Inner projections for two anyons with statistics parameter 1/3 in a trap, with inverse-quartic repulsion

Two anyons in a plane gain the phase exp(iπα), α = 1/3, on exchange, and their wavefunction vanishes at contact. They have H = ½(p₁² + p₂² + r₁² + r₂²) + V in oscillator units, with V = 3/r⁴ at distance r. E is the lowest level with relative angular momentum α and an unexcited centre of mass.

Bounds are rounded outwards (lower ones down, upper ones up). Gaps come from the printed numbers.

Write the state as f(r) times the free r^(1/3) exp(−r²/4). On f, H = 7/3 + K + V, and means ⟨…⟩ have the weight r^(5/3) exp(−r²/2). Here Krᵏ = k rᵏ − k(k + 2/3) rᵏ⁻², so Kr = −(5/3)/r + r and Kr² = −16/3 + 2r². Its levels are 0, 2, 4, … ⟨Krᵏ⟩ = 0 and ⟨r⟩ = μ = √2 Γ(11/6)/Γ(4/3) ≈ 1.489719 give ⟨r⁻¹⟩ = (3/5)μ, ⟨r²⟩ = 8/3, ⟨r³⟩ = (11/3)μ, ⟨r⁴⟩ = 112/9, ⟨r⁵⟩ = (187/9)μ, ⟨r⁶⟩ = 2240/27, ⟨r⁷⟩ = (4301/27)μ and ⟨r⁸⟩ = 58240/81.

Schwarz's inequality gives V ≥ |g⟩⟨g|/⟨g²/V⟩ for any g. Choosing g = (K − ε)f makes this weaker repulsion solvable: it lifts as many of K's levels above ε as the quadratic form G = ⟨fg⟩ + ⟨g²/V⟩ has negative directions. Try f = 1, with Kf = 0 and 1/V = r⁴/3:
⟨r⁴f²⟩ = ⟨r⁴⟩ = 112/9.
So G = (112/27)ε² − ε, negative from 0 to 0.241. Hence E − 7/3 ≥ 0.241.

At ε = 0.972, one level must be lifted:
f = 1 − 2.2r + 0.029r²
g ≈ 3.66667/r − 1.12667 − 0.0616r + 0.029812r² (used unrounded)
⟨fg⟩ ≈ ⟨3.66667/r − 9.19333 + 2.5234r + 0.132659r² − 0.0673728r³ + 0.000864548r⁴⟩ ≈ −2.1603
⟨g²/V⟩ ≈ ⟨4.48148r² − 2.75407r³ + 0.272548r⁴ + 0.119142r⁵ − 0.0211273r⁶ − 0.00122428r⁷ + 0.000296252r⁸⟩ ≈ 2.1563.
G ≈ −0.0040 < 0, so E − 7/3 ≥ 0.972. Bazley's projection on 1, 2, 4, 8 and 16 of K's eigenfunctions gives 0.241, 0.512, 0.853, 0.989 and 1.0037.

Building f from the first n of 1, r, r², …, with Rayleigh–Ritz in r, r², r³, …, encloses E − 7/3. Gaps are relative to V's shift of this level, about 1.01.
n | lower | upper | gap | time
2 | 0.96 | 1.10 | 14% | 8 ms
3 | 0.972 | 1.025 | 5.2% | 10 ms
4 | 0.976 | 1.021 | 4.5% | 10 ms
6 | 0.997 | 1.014 | 1.7% | 30 ms
8 | 1.0050 | 1.0073 | 0.23% | 30 ms
12 | 1.00570 | 1.00651 | 0.080% | 70 ms
16 | 1.006126 | 1.006183 | 0.0056% | 0.10 s
24 | 1.0061519 | 1.0061584 | 0.00064% | 0.23 s
So 3.3394852 ≤ E ≤ 3.3394918.